Moment hierarchy for the spin-1 Heisenberg model on the J₁–J₂ diamond lattice, J = (1, 1)

Spins 1 sit on the infinite J₁–J₂ diamond lattice. Its 3D cell has two sites (A1, A2), and A2(1,0,0) is A2 shifted by (1,0,0) cells. Each cell's 16 bonds form two symmetry classes:
class 1, J₁ = 1: A1–A2, A1–A2(1,0,0), A1–A2(0,1,0), A1–A2(0,0,−1) (first neighbours, making a connected net)
class 2, J₂ = 1: A1–A1(1,0,0), A1–A1(0,1,0), A1–A1(0,0,1), A1–A1(1,−1,0), A1–A1(1,0,1), A1–A1(0,1,1), A2–A2(1,0,0), A2–A2(0,1,0), A2–A2(0,0,1), A2–A2(1,−1,0), A2–A2(1,0,1), A2–A2(0,1,1) (second neighbours, making separate nets)
H = Σ J Sᵢ·Sⱼ counts each bond once, with ħ = 1. Bound the ground-state energy per site, e.

Bounds and proved ranges are rounded outwards (lower ends down, upper ends up), and a tiny safety margin can shift even round values. Gaps and percentages come from the printed numbers.

Let c₁, c₂ be the means of ⟨S·S⟩ over each class. Then e = 2c₁ + 6c₂. Squares give a first bound. Their four-spin terms cancel by S×S = iS, and an unbonded pair is given its extreme S·S.
Let S be A1's spin, and L₁ the sum over A2, A2(1,0,0), A2(0,1,0), A2(0,0,−1) and L₂ the sum over A1(1,0,0), A1(−1,0,0), A1(0,1,0), A1(0,−1,0), A1(0,0,1), A1(0,0,−1), A1(1,−1,0), A1(−1,1,0), A1(1,0,1), A1(−1,0,−1), A1(0,1,1), A1(0,−1,−1). For U = 0.4 S + 2L₁ + iS×L₁ and V = 0.9 + S·L₁,
  0 ≤ U†·U + V² = 1.13 + 5.6 S·L₁ + 6L₁².
On average S·L₁ = 4c₁ and L₁² = 8 + 12c₂, so 22.4 c₁ + 72c₂ ≥ −49.13.
At the same site, for U = −2.1 S − L₁ − 0.2 L₂ + iS×(L₁ + 0.2 L₂) and V = 2.1 + S·(L₁ + 0.2 L₂),
  0 ≤ U†·U + V² = 13.23 + 9.6 S·L₁ + 2.4 S·L₂ + 3L₁² + 1.2 L₁·L₂ + 0.12 L₂².
On average S·L₁ = 4c₁, S·L₂ = 12c₂, L₁² = 8 + 12c₂, L₁·L₂ ≤ 36 + 12c₁ and L₂² ≤ 108 + 48c₂, so 52.8 c₁ + 70.56 c₂ ≥ −93.39.
Multiplying by 0.0791 and 0.004322 and adding gives e ≥ −4.28982 + R, with the remainder R = −0.00005 c₁ − 0.00017 c₂ (rounded away from zero). Since c₁ ≤ 1 and c₂ ≤ 1, R ≥ −0.00022. So e ≥ −4.2901.

Any state bounds e from above. These repeat a unit along the given cell vectors, perhaps with commuting or disjoint gates on top, so that interval arithmetic can evaluate them on the infinite lattice.
optimized unit | repeated by | e ≤
22 unentangled spins | (2,−1,2) (1,2,0) (1,−1,−1) | −2.1247
ten spins with 80 commuting gates exp(−iθSᶻSᶻ), one a bond, in local axes | (1,0,0) (1,−1,1) (0,2,3) | −2.4652
two 10-site and one 2-site cluster | (2,−1,2) (1,2,0) (1,−1,−1) | −2.2613
two 10-site and one 2-site cluster joined by seven 3-site gates | (2,−1,2) (1,2,0) (1,−1,−1) | −2.3386

The matrix ⟨P†Q⟩ over any list of operators is positive semidefinite in every state. A ground state averaged over symmetries keeps its energy, so entries can be equated under translations and 48 point operations, and many vanish or coincide by spin symmetries and time reversal. Optimizing over the remaining entries, or moments, is a semidefinite program, whose dual certificate is verified in interval arithmetic. The list is centred on A1, with 1 included, and reach is the sum of an operator's sites' distances from the centre, in bonds. For example, with A1, A2, A1(1,0,0) as sites 0 to 2, the matrix's real part, summed over components, includes
P \ Q | S₀ | S₁ | S₂ | iS₀×S₁ | iS₀×S₂
S₀ | 2 | c₁ | c₂ | −c₁ | −c₂
S₁ | c₁ | 2 | ⟨S₁·S₂⟩ | c₁ | 0
S₂ | c₂ | ⟨S₁·S₂⟩ | 2 | 0 | c₂
iS₀×S₁ | −c₁ | c₁ | 0 | 4 − c₁ − ⟨(S₀·S₁)²⟩ | 2⟨S₁·S₂⟩ − Re⟨(S₀·S₁)(S₀·S₂)⟩
iS₀×S₂ | −c₂ | 0 | c₂ | 2⟨S₁·S₂⟩ − Re⟨(S₀·S₁)(S₀·S₂)⟩ | 4 − c₂ − ⟨(S₀·S₂)²⟩

rung | operators added (how many) | moments | e ≥ | relative gap to −2.4652 | uncertified c₁, c₂ | seconds
1 | Sᵢ to reach 1 (17) | 7 | −4.2501 | 72% | −0.25, −0.63 | <0.1
2 | Sᵢ·Sⱼ on bonds to reach 2 (58) | 72 | −4.2501 | 72% | −0.25, −0.63 | <0.1
3 | Sᵢ×Sⱼ on bonds to reach 2 (58) | 152 | −3.4621 | 40% | −0.25, −0.49 | <0.1
4 | rank-2 SᵢSⱼ on bonds to reach 2 (58) | 152 | −3.4521 | 40% | −0.27, −0.49 | 0.1
5 | products of spins two steps apart to reach 2 (432) | 1204 | −3.0102 | 22% | −0.23, −0.43 | 2
6 | Sᵢ to reach 3 (239); Sᵢ·Sⱼ on bonds to reach 3 (214); rank-2 SᵢSⱼ on bonds to reach 3 (214) | 2753 | −2.9006 | 18% | −0.24, −0.40 | 25
Rank 2 is the symmetric traceless part of the tensor product, and pairs two steps apart get all three products.

Starting from rung 5's −3.0102, each group of operators is either dropped or extended by one shell, and the extensions' gains were used to choose rung 6:
operators | e ≥ if dropped | next reach (how many) | moments | e ≥ if extended
Sᵢ | −3.9280 | 2 (83) | 1204 | −2.9838
Sᵢ·Sⱼ on bonds | −3.2482 | 3 (214) | 1716 | −3.0102
Sᵢ×Sⱼ on bonds | −3.5051 | 3 (214) | 2207 | −3.0101
rank-2 SᵢSⱼ on bonds | −3.0111 | 3 (214) | 2703 | −3.0102
products of spins two steps apart | −3.4521 | not run | – | –
Dropping Sᵢ costs most, 0.9178 or 168% of that rung's gap. Of the extensions that were run, that of Sᵢ gains most, 0.0264 or 4.8% of that rung's gap. Adding rank-2 SᵢSⱼ on bonds gained 0.01 at first, but only 0.0009 of that is lost by dropping them now.

Rung 6 raises the −4.2901 worked out above to −2.9006, with a separate certificate that isn't printed. So −2.9006 ≤ e ≤ −2.4652, which is 0.3405 to 0.7759 below the unentangled state's −2.1247. Minimizing and maximizing a mean under rung 5 and e ≤ −2.4652 bounds it too.
symmetry-averaged mean | rung 6, uncertified | best trial state | proved range
c₁ | −0.239 | −0.140 | −0.600 to 0.124
c₂ | −0.404 | −0.364 | −0.463 to −0.210
S·S on A1–A2(1,1,0) (2 steps) | 0.159 | not run | −0.199 to 0.464
S·S on A1–A1(1,1,1) (2 steps) | 0.406 | not run | ≥ −0.463
S·S on A1–A2(1,1,−1) (3 steps) | −0.206 | not run | ≥ −1.917
S·S on A1–A2(1,−1,1) (3 steps) | −0.280 | not run | −0.911 to 0.567

At other values of J₂, rung 5 and a state with commuting gates, its repeating unit and angles chosen afresh for each row, give these bounds, beside the rung's uncertified means:
J₂ | e ≥ | e ≤ | relative gap | c₁ | c₂ | S·S on A1–A2(1,1,0)
0.25 | −1.6098 | −1.3262 | 21% | −0.81 | 0.01 | 0.18
0.5 | −1.8574 | −1.4973 | 24% | −0.48 | −0.30 | 0.27
0.75 | −2.3920 | −1.9364 | 24% | −0.31 | −0.39 | 0.23
1.25 | −3.6597 | −3.0148 | 21% | −0.18 | −0.44 | 0.15
1.5 | −4.3244 | −3.5684 | 21% | −0.15 | −0.45 | 0.13
2 | −5.6759 | −4.6815 | 21% | −0.12 | −0.45 | 0.10